Raising a lower bound one Pauli string at a time: 6 electrons in 5 orbitals of Fe(CO)₆

Fe(CO)₆, octahedral at the metal. Bond lengths in Å: C10–O11 1.15. We keep 6 electrons in 5 localized RHF/6-31G orbitals, and freeze the other 104. Filled in the mean field: 1 = sp(O11), 2 = π(C10–O11), 3 = π′(C10–O11). Empty: 4 = p(C2) − p(C10) + p(O11), 5 = π*(C10–O11).

We keep only the states in which each of the orbital pairs (2, 5) and (3, 4) holds one up and one down electron. Orbital 1 stays full. Each electron is then a qubit, which is 0 in the first orbital of its pair and 1 in the second. Qubits 1 and 2 are the pairs' up electrons, and 3 and 4 their down electrons. Leaving out states can only raise the energy, so a lower bound for these qubits is not one for the whole active space. In Pauli strings, with rounded coefficients in millihartree and without its constant or any very small terms, H is defined as the average of this sum and its image under the exchange of qubits 1 ↔ 3 and 2 ↔ 4:
387 X1 − 628 Z1 − 316 X2 − 688 Z2 − 180 X1X2 − 120 X1Z2 + 3 Y1Y2 + 82 Z1X2 + 56 Z1Z2 + 149 X1X3 − 133 X1Z3 + 35 Z1Z3 − 206 X1X4 − 135 X1Z4 + 91 Z1X4 + 67 Z1Z4 + 109 X2X4 + 143 X2Z4 + 55 Z2Z4

E₀ is the lowest eigenvalue of this H. Its energy is linear in the moments, the expectation values of Pauli strings. As H is real, we can take the state to be real, so that strings with an odd number of Y's have moment zero. We also average the state over the exchange, so that a string and its image have the same moment. Minimizing ⟨H⟩ over all values of the moments that meet a chosen set of necessary conditions is a semidefinite program, and gives a lower bound (the moment or sum-of-squares hierarchy, or bootstrap).

The conditions that we impose are:
- Box bounds: every moment is within ±1.
- The square O†O has ⟨O†O⟩ ≥ 0 for every real combination O of the operators in a chosen basis, so that their moment matrix ⟨A†B⟩ is positive semidefinite. The basis can hold 1 and any string, times i if it has an odd number of Y's. Products follow from X² = Y² = Z² = 1, XY = iZ, YZ = iX and ZX = iY. A moment enters the program when it first appears in H or in a condition, so a larger basis can bring new unknowns. So we test a candidate on the known part of its matrix, leaving out the operators whose products with it are new moments.

This H is small enough to diagonalize, so we do that first. To make a trial state, we take the main kets of the exact lowest state, and optimize and round their amplitudes. This trial state, which we don't normalize, gives an upper bound. Its kets give the qubits in order, with Z = 1 on 0 and Z = −1 on 1.
ψ = 500|0000⟩ − 65|1010⟩ − 43|0101⟩ + 39|0110⟩ + 39|1001⟩ + 31|1100⟩ + 31|0011⟩ + 14|1000⟩ − 14|0100⟩ + 14|0010⟩ − 14|0001⟩ − 11|1110⟩ − 11|1011⟩ + 9|1101⟩ + 9|0111⟩ + 5|1111⟩
Its energy is U ≈ −1159.353, and its correlation energy, counted from its first ket, is 56. By the gap we mean U minus the lower bound, and by a gain or loss a rise or fall of the lower bound. We also use E₀ to judge our progress and decide when to stop.

We start with these operators in the basis:
Basis: 1, X1, iY1, Z1, X2, iY2, Z2, X3, iY3, Z3, X4, iY4, Z4
The bound is then −1170.52.

At each step we look for single operators or small groups that would rule out the current minimizer, and shortlist them, mainly by cheap estimates that use ψ. We try each candidate by solving again, and keep the one that raises the bound most per operator. Those that we show or work through are picked afterwards: the winner, and a sample that favours large gains and violations. Choices are made before rounding, and ties or very near ties are broken arbitrarily. Gains, losses and computed bounds follow from the rounded gaps, so a very small gain or loss shows as zero. Moments, matrix entries, weights and other diagnostics are each rounded from unrounded values, so they can disagree in the last digits, or show as zero when small. Numbers are computed in floating point unless they are called proved. Proved bounds are rounded outwards, and the windows between them come from the printed numbers, as do percentages. By the minimizer we mean the optimal moments, taken near their analytic centre if they aren't unique.

The dual solution is a certificate: it writes ⟨H⟩ as the bound plus nonnegative terms, such as weighted squares. A term's slack is its value in ψ, so the slacks add up to the gap and show where the bound, or ψ, falls short. In a tight certificate, an operator's square can therefore have a large weight only if the operator nearly annihilates ψ. A certificate's split into squares isn't unique, so squares that we quote in different places can come from different splits. If a square averages to −v at the minimizer, forcing it up to zero should raise the bound by about kv²/2, where k is its stiffness. A new operator often gains more than that, since it allows other squares too. One extra solve gives the stiffness of every square: 1/k = gᵀ(∇²Φ)⁻¹g, where g is the gradient of that average with respect to the independent moments, and Φ = −μ Σ log det is the interior-point solver's barrier, summed over the blocks and scalar inequalities, at the central path's point with μ = gap/200.

Step 1. The gap is 11.17. We try 50 candidates, and show 12.
Terms with most slack, taking at most one from each block: the square of X1 + X3 − 0.75 X2 + 2.36 + … with weight 43 has 5.2.
(a) The minimizer has ⟨Z1Z3⟩ = 0.72 (0.96 in ψ) and ⟨Z1⟩ = 0.927. For O = Z1 + Z3 − Z1Z3 − 1,
⟨O†O⟩ = 4 + 4⟨Z1Z3⟩ − 8⟨Z1⟩ = 4.00 + 2.88 − 7.42 = −0.54, against 0.27 in ψ.
Adding Z1Z3 would bring in the new moments ⟨Z1X2Z3⟩ and ⟨Z1Z2Z3⟩, and give the enlarged matrix the lowest eigenvalue −0.13, whose eigenvector's square has stiffness 790, which suggests a gain of 6.7. It gains 1.95.
(b) The minimizer has ⟨Z1Z2⟩ = 0.998 (0.93 in ψ) and ⟨Y1Y3⟩ = 0.33. For O = Z1 − 0.9 Z2 + 0.3 iX1Y3,
⟨O†O⟩ = 1.9 − 1.8⟨Z1Z2⟩ − 0.6⟨Y1Y3⟩ = 1.900 − 1.796 − 0.198 = −0.094, against 0.073 in ψ.
Adding iX1Y3 would bring in the new moments ⟨X1Y2Y3⟩ and ⟨Y1Y2X3⟩, and give eigenvalue −0.11 and stiffness 670, so we expect 4.1. It gains 5.24.
Gains from other candidates: iY1Z2 → 1.15; X1Z3 → 3.53; iY1X3 → 5.24; iZ1Y4 → 2.23; X2Z3 → 1.60; Z2Z3 → 1.16; X2Z4 → 3.29; Z2Z4 → 2.32; Z3X4 → 1.12; iZ1Z2Y3 → 0.70.
We keep iX1Y3.

Step 2. The gap is 5.93. We try 50 candidates, and show 9.
The minimizer has ⟨Z2Z4⟩ = 0.80 (0.96 in ψ), ⟨Y2Y4⟩ = 0.25 (0.19 in ψ; coefficient 0 in ⟨H⟩) and ⟨Z2⟩ = 0.949. For O = iY2 + 0.5 X2 − 0.5 iY2Z4 − 0.2 iY4,
⟨O†O⟩ = 1.54 − 2⟨Z2⟩ − 0.4⟨Y2Y4⟩ + 0.5⟨Z2Z4⟩ = 1.540 − 1.898 − 0.100 + 0.400 = −0.058, against 0.018 in ψ.
Adding iY2Z4 would bring in the new moments ⟨Y1Y2Z4⟩, ⟨Y1Z2Y4⟩ and ⟨X1Y2Y3Z4⟩, and give eigenvalue −0.050 and stiffness 3400, so we expect 4.3. It gains 3.42.
Gains from other candidates: iY1Z4 → 1.22; iX2Y3 → 2.46; X2Z3 → 0.62; iY2X3 → 1.89; X2Z4 → 3.04; Y2Y4 → 2.78; iZ2Y4 → 3.42; Z2Z4 → 2.20.
We keep iY2Z4.

Step 3. The gap is 2.506. We try 50 candidates, and show 7.
Terms with most slack: the square of X1 + 0.88 iY1 − 0.53 Z1 + 1.13 + … with weight 146 has 1.5.
The minimizer has ⟨Z1Z4⟩ = 0.857 (0.93 in ψ), ⟨Z1⟩ = 0.947, ⟨Z2⟩ = 0.957, ⟨X1X4⟩ = 0.157 and ⟨Y1Y4⟩ = −0.207. For O = Z1 + Z4 − 0.4 iX1Y4 − 1.9,
⟨O†O⟩ = 5.77 + 2⟨Z1Z4⟩ + 0.8⟨Y1Y4⟩ − 3.8⟨Z1⟩ − 0.8⟨X1X4⟩ − 3.8⟨Z2⟩ = 5.770 + 1.714 − 0.166 − 3.599 − 0.126 − 3.637 = −0.044, against 0.15 in ψ.
Adding iX1Y4 would bring in the new moment ⟨X1Y2Y4⟩, and give eigenvalue −0.026 and stiffness 1500, so we expect 0.51. It gains 1.472.
Gains from other candidates: Z1X4 and iZ1Y4 → 1.129; iZ1Y4 → 1.108; Z1Z4 → 0.422; iX2Y3 → 1.241; iY2X4 → 0.506; Y2Y4 → 0.353.
We keep iX1Y4.

Step 4. The gap is 1.034. We try 50 candidates, and show 10.
Terms with most slack: the square of X2 + 0.93 iY2 − 0.65 X1 − 0.85 + … with weight 144 has 0.63.
add | lowest eigenvector of the enlarged matrix | eigenvalue −v | eigenvector's square in ψ | k | kv²/2 | gain
iY1X2 | 0.4 Z1 − 0.4 iY1 − 0.07 iY1X2 − 0.6 + … | −0.0025 | 0.0020 | 14000 | 0.044 | 0.381
X1X4 | 0.4 iY1 − 0.4 Z1 + 0.3 X1X4 + 0.5 + … | −0.0019 | 0.00081 | 42000 | 0.076 | 0.063
iY2Z3 | 0.6 X2 + 0.5 iY2 − 0.3 X3 − 0.3 iY2Z3 + … | −0.0056 | 0.0073 | 2000 | 0.031 | 0.230
iX2Y4 | 0.4 X4 + 0.4 X2 + 0.07 iX2Y4 − 0.5 + … | −0.0019 | 0.00066 | 210000 | 0.38 | 0.454
iY2X4 | 0.4 X4 + 0.4 X2 + 0.07 iY2X4 − 0.5 + … | −0.0019 | 0.00064 | 220000 | 0.40 | 0.481
iX1Y2Z4 | 0.6 iY3 + 0.6 X3 − 0.3 iY1 − 0.1 iX1Y2Z4 + … | −0.0071 | 0.0050 | 1000 | 0.025 | 0.157
iX1Y3X4 | 0.7 X4 + 0.6 iY4 − 0.2 X1 − 0.019 iX1Y3X4 + … | −0.00024 | 0.0019 | 740000 | 0.021 | 0.020
iX1Y3Z4 | 0.6 iY2 − 0.5 iX1Y3Z4 + 0.5 iX1Y3 − 0.4 iY2Z4 + … | −0.060 | 0.013 | 28 | 0.050 | 0.064
Y1X3Y4 | 0.6 X4 + 0.6 iY4 + 0.3 Z2 − 0.06 Y1X3Y4 + … | −0.0022 | 0.0035 | 12000 | 0.029 | 0.059
iX1Z2Y3Z4 | 0.6 iY2 − 0.4 iX1Z2Y3Z4 + 0.4 iX1Y3 + 0.3 X2 + … | −0.033 | 0.010 | 77 | 0.042 | 0.028
We keep iY2X4.

Step 5. The gap is 0.553. We try 50 candidates, and show 8.
Terms with most slack: the square of X1 + 0.8 iY1 − 0.7 X4 + 1.21 + … with weight 149 has 0.29.
The minimizer has ⟨X1Y2Y3X4⟩ = −0.229 (0.00 in ψ; coefficient 0 in ⟨H⟩), ⟨Z1⟩ = 0.9438 and ⟨Y1Y3⟩ = 0.267. For O = iX1Y3 + 0.9 X1X3 + 0.27 Z1 + 0.2 iY2X4,
⟨O†O⟩ = 1.9229 − 1.8⟨Z1⟩ − 0.54⟨Y1Y3⟩ + 0.4⟨X1Y2Y3X4⟩ = 1.9229 − 1.6988 − 0.1442 − 0.0916 = −0.0117, against 0.077 in ψ.
Adding X1X3 would bring in the new moments ⟨X1X2X3⟩ and ⟨X1Z2X3⟩, and give eigenvalue −0.044 and stiffness 100, so we expect 0.10. It gains 0.068.
Other candidates:
add | eigenvector | −v | in ψ | k | kv²/2 | gain
iY1X2 | 0.5 iY4 + 0.5 X4 + 0.09 iY1X2 + 0.4 + … | −0.0052 | 0.0046 | 6300 | 0.085 | 0.251
Y2Y3, Y3Y4, Y2Y3Z4 | 0.6 Y2Y3Z4 − 0.5 Y2Y3 − 0.4 X1 − 0.3 iY1 + … | −0.042 | 0.024 | 100 | 0.088 | 0.232
Y3Y4 | 0.6 iY2 + 0.4 X2 + 0.1 Y3Y4 + 0.3 + … | −0.0077 | 0.0033 | 4500 | 0.13 | 0.143
iY1X2Z4 | 0.7 X4 + 0.7 iY4 − 0.1 iY2Z4 + 0.07 iY1X2Z4 + … | −0.0028 | 0.0019 | 7400 | 0.029 | 0.064
iX1Y3Z4 | 0.5 iX1Y3 − 0.5 iX1Y3Z4 + 0.5 iY2 − 0.4 iY2Z4 + … | −0.057 | 0.030 | 20 | 0.032 | 0.055
iX2Z3Y4 | 0.6 iY3 + 0.6 X3 + 0.06 iX2Z3Y4 + 0.3 + … | −0.0012 | 0.00094 | 44000 | 0.032 | 0.027
iX1Z2Y3Z4 | 0.6 iY2 − 0.4 iX1Z2Y3Z4 + 0.4 iX1Y3 + 0.4 X2 + … | −0.022 | 0.0088 | 36 | 0.009 | 0.010
We keep iY1X2.

Step 6. The gap is 0.302. We try 50 candidates, and show 6.
Terms with most slack: the square of X1 − 0.99 X4 − 0.8 X2 + 1.42 + … with weight 88 has 0.19.
add | eigenvector | −v | in ψ | k | kv²/2 | gain
Y1Y2 | 0.4 iY1X2 − 0.4 Y1Y2 − 0.4 iY3 − 0.3 X3 + … | −0.015 | 0.0021 | 730 | 0.082 | 0.049
Y1Y3 | 0.5 Y1Y3 − 0.4 iX1Y3 − 0.4 X4 − 0.4 iY2 + … | −0.026 | 0.0032 | 310 | 0.10 | 0.051
X1X4 | 0.5 iY4 + 0.4 X4 + 0.4 iY1 + 0.3 X1X4 + … | −0.0012 | 0.00042 | 18000 | 0.013 | 0.017
iY1X4 | 0.5 iY3 + 0.5 X3 − 0.4 iY1X4 + 0.3 iX1Y4 + … | −0.013 | 0.0036 | 560 | 0.047 | 0.113
Y3Y4 | 0.7 iY2 + 0.5 X2 + 0.09 Y3Y4 + 0.3 + … | −0.0022 | 0.0011 | 13000 | 0.031 | 0.104
Y1Y2Z3 | 0.6 iY3 + 0.5 X3 − 0.3 Z1 + 0.3 Y1Y2Z3 + … | −0.0058 | 0.0034 | 1000 | 0.017 | 0.021
We keep iY1X4.

Step 7. The gap is 0.189. We try 50 candidates, and show 8.
Terms with most slack: the square of X4 + 0.84 iY4 − 0.69 X1 − 0.86 + … with weight 152 has 0.124.
add | eigenvector | −v | in ψ | k | kv²/2 | gain
iY1Z2 | 0.4 iY4 + 0.3 Z1 − 0.3 iY1Z2 − 0.5 + … | −0.0015 | 0.00083 | 8000 | 0.009 | 0.054
Y1Y3 | 0.5 Y1Y3 − 0.4 iX1Y3 − 0.4 X4 − 0.4 iY2 + … | −0.0052 | 0.0026 | 370 | 0.005 | 0.013
iY1Z3 | 0.6 X3 + 0.6 iY3 − 0.3 iY1Z3 − 0.2 iY1X4 + … | −0.0020 | 0.00084 | 4900 | 0.010 | 0.011
Y2Y4 | 0.6 Y2Y4 − 0.5 iY2X4 + 0.3 X3 + 0.3 Z2 + … | −0.0047 | 0.0020 | 840 | 0.009 | 0.042
iX3Y4 | 0.5 iY2 + 0.4 iY3 + 0.1 iX3Y4 + 0.3 + … | −0.0025 | 0.00070 | 3400 | 0.011 | 0.032
iZ1X2Y3 | 0.6 iY1 + 0.5 X1 − 0.04 iZ1X2Y3 + 0.4 + … | −0.00060 | 0.00021 | 77000 | 0.014 | 0.015
X1Y2Y3X4 | 0.3 X2 − 0.3 X3 − 0.07 X1Y2Y3X4 − 0.7 + … | −0.0038 | 0.0037 | 1000 | 0.007 | 0.046
X1Y2Y3Z4 | 0.6 iY4 + 0.5 X4 + 0.08 X1Y2Y3Z4 − 0.3 + … | −0.0049 | 0.0033 | 670 | 0.008 | 0.040
We keep iY1Z2.

Step 8. The gap is 0.135. We try 50 candidates, and show 10.
Terms with most slack: the square of X4 − 0.96 X1 + 0.75 iY4 − 1.32 + … with weight 101 has 0.089.
add | eigenvector | −v | in ψ | k | kv²/2 | gain
iX1Y2 | 0.5 iY4 + 0.4 X4 + 0.3 Z2 + 0.3 iX1Y2 + … | −0.0014 | 0.00016 | 5100 | 0.005 | 0.009
iX1Y3X4 | 0.5 iY2 + 0.4 X2 + 0.06 iX1Y3X4 − 0.4 + … | −0.0020 | 0.00073 | 4900 | 0.010 | 0.034
iZ1Y2 | 0.6 iY2 − 0.3 Z1 − 0.3 iZ1Y2 + 0.4 + … | −0.00055 | 0.00039 | 51000 | 0.008 | 0.034
Y2Y4 | 0.5 Y2Y4 − 0.5 iY2X4 + 0.3 iY3 + 0.3 X3 + … | −0.0027 | 0.00074 | 2000 | 0.007 | 0.018
iX1X2Y3 | 0.5 iY1 + 0.4 iY2 − 0.019 iX1X2Y3 + 0.4 + … | −0.00017 | 0.00017 | 640000 | 0.009 | 0.009
X1Y2Y3 | 0.6 iY4 + 0.5 X4 + 0.3 iY1Z2 + 0.08 X1Y2Y3 + … | −0.0026 | 0.0010 | 2500 | 0.008 | 0.014
iX1Y2X4, iY2X3X4 | 0.5 X3 + 0.5 iY3 + 0.4 iY2Z4 − 0.3 iY2 + … | −0.0030 | 0.00093 | 2200 | 0.010 | 0.019
Y1X3Y4 | 0.5 iY2 + 0.4 X2 + 0.05 Y1X3Y4 − 0.4 + … | −0.0015 | 0.00056 | 7400 | 0.008 | 0.028
iY1Y3Y4 | 0.5 Z1 + 0.3 Z4 − 0.04 iY1Y3Y4 − 0.7 + … | −0.00083 | 0.00017 | 85000 | 0.029 | 0.030
Y1X2X3Y4 | 0.4 X1 − 0.4 X2 + 0.04 Y1X2X3Y4 + 0.5 + … | −0.0010 | 0.00082 | 17000 | 0.009 | 0.033
We keep iX1Y3X4.

Step 9. The gap is 0.101. We try 50 candidates, and show 10.
Terms with most slack: the square of X4 − 0.96 X1 + 0.78 iY4 − 1.34 + … with weight 118 has 0.073.
add | eigenvector | −v | in ψ | k | kv²/2 | gain
X1X3 | 0.5 iX1Y3 + 0.5 X1X3 + 0.4 X4 + 0.4 iY4 + … | −0.0022 | 0.00066 | 210 | 0.001 | 0.003
Y2Y4 | 0.5 Y2Y4 − 0.4 iY2X4 + 0.4 X3 + 0.3 iY3 + … | −0.00075 | 0.00036 | 8700 | 0.002 | 0.015
iX1X2Y3 | 0.5 Z1 + 0.3 Z3 + 0.04 iX1X2Y3 − 0.5 + … | −0.00051 | 0.00013 | 28000 | 0.004 | 0.015
Y1Y2X3 | 0.4 iY1 − 0.4 Z1 − 0.024 Y1Y2X3 + 0.5 + … | −0.00013 | 0.00013 | 600000 | 0.005 | 0.006
iY1Z2X4 | 0.6 X4 + 0.6 iY4 + 0.3 X2 + 0.07 iY1Z2X4 + … | −0.00010 | 0.00012 | 7100000 | 0.036 | 0.021
X1X3X4 | 0.6 iY3 + 0.6 X3 + 0.3 X1X3X4 + 0.3 iX1Y3X4 + … | −0.0021 | 0.0015 | 250 | 0.001 | 0.001
X1Y2Y3X4 | 0.6 X4 + 0.5 iY4 − 0.3 X3 − 0.016 X1Y2Y3X4 + … | −0.00019 | 0.00019 | 1100000 | 0.020 | 0.033
Y1X2X3Y4 | 0.4 X2 − 0.4 X1 − 0.015 Y1X2X3Y4 − 0.5 + … | −0.00020 | 0.00013 | 790000 | 0.016 | 0.023
Y1X2Y3Z4 | 0.6 iY3 + 0.6 X3 − 0.3 iY1 + 0.06 Y1X2Y3Z4 + … | −0.00078 | 0.00035 | 14000 | 0.004 | 0.006
Y1Y2Y3Y4 | 0.5 iY1 + 0.4 X1 + 0.4 X3 − 0.021 Y1Y2Y3Y4 + … | −0.00031 | 0.00014 | 1400000 | 0.067 | 0.024
We keep X1Y2Y3X4.

With 9 operators added, the bound is −1159.421 and the gap is 0.068. We stop here, because little is left to gain in this way.

Putting every allowed operator into the basis would leave a gap of 0.006.

To see which of the first 8 choices still matter, we take each out of the final basis in turn:
operators | gain when added | loss if removed now
iX1Y3 | 5.24 | 3.87
iY2Z4 | 3.42 | 0.085
iX1Y4 | 1.472 | 0.032
iY2X4 | 0.481 | 0.159
iY1X2 | 0.251 | 0.253
iY1X4 | 0.113 | 0.143
iY1Z2 | 0.054 | 0.050
iX1Y3X4 | 0.034 | 0.036

The sum-of-squares certificate for the conditions that we chose, rounded to rational numbers and verified in exact arithmetic, proves E₀ ≥ −1159.422. These are some of its main squares:
weight | operator | slack
186 | X4 + 0.91 iY4 − 0.37 X1 − 0.87 + … | 0.020
116 | X1 + 0.93 iY1 − 0.6 Z1 + 1.09 + … | 0.032
16 | Z1 − 0.38 iY1Z2 + 0.37 iY1 − 1.2 + … | 0.001
11 | Z2 − 0.89 Z3 + 0.66 iY3 − 0.55 + … | 0.005
5.7 | Z4 + 0.98 X3 + 0.96 iY3 − 0.91 + … | 0.010
To see why X4 and iY4 go together, note that X4|0000⟩ = −iY4|0000⟩. So this ket of ψ is annihilated by X4 + iY4. Its square averages to 0.074 in ψ, against 1.0 for X4 alone.
Note that X1|0000⟩ = −iY1|0000⟩. So this ket of ψ is annihilated by X1 + iY1. Its square averages to 0.11 in ψ, against 1.0 for X1 alone.
Note that Z1|0000⟩ = |0000⟩. So this ket of ψ is annihilated by Z1 − 1. Its square averages to 0.11 in ψ, against 1.0 for Z1 alone.

With the trial state, we have proved −1159.422 ≤ E₀ ≤ −1159.353, a window of 0.069, or 0.12% of ψ's correlation energy. Our earlier diagonalization gave E₀ ≈ −1159.359, so the lower bound is off by 0.063 and the upper by 0.006.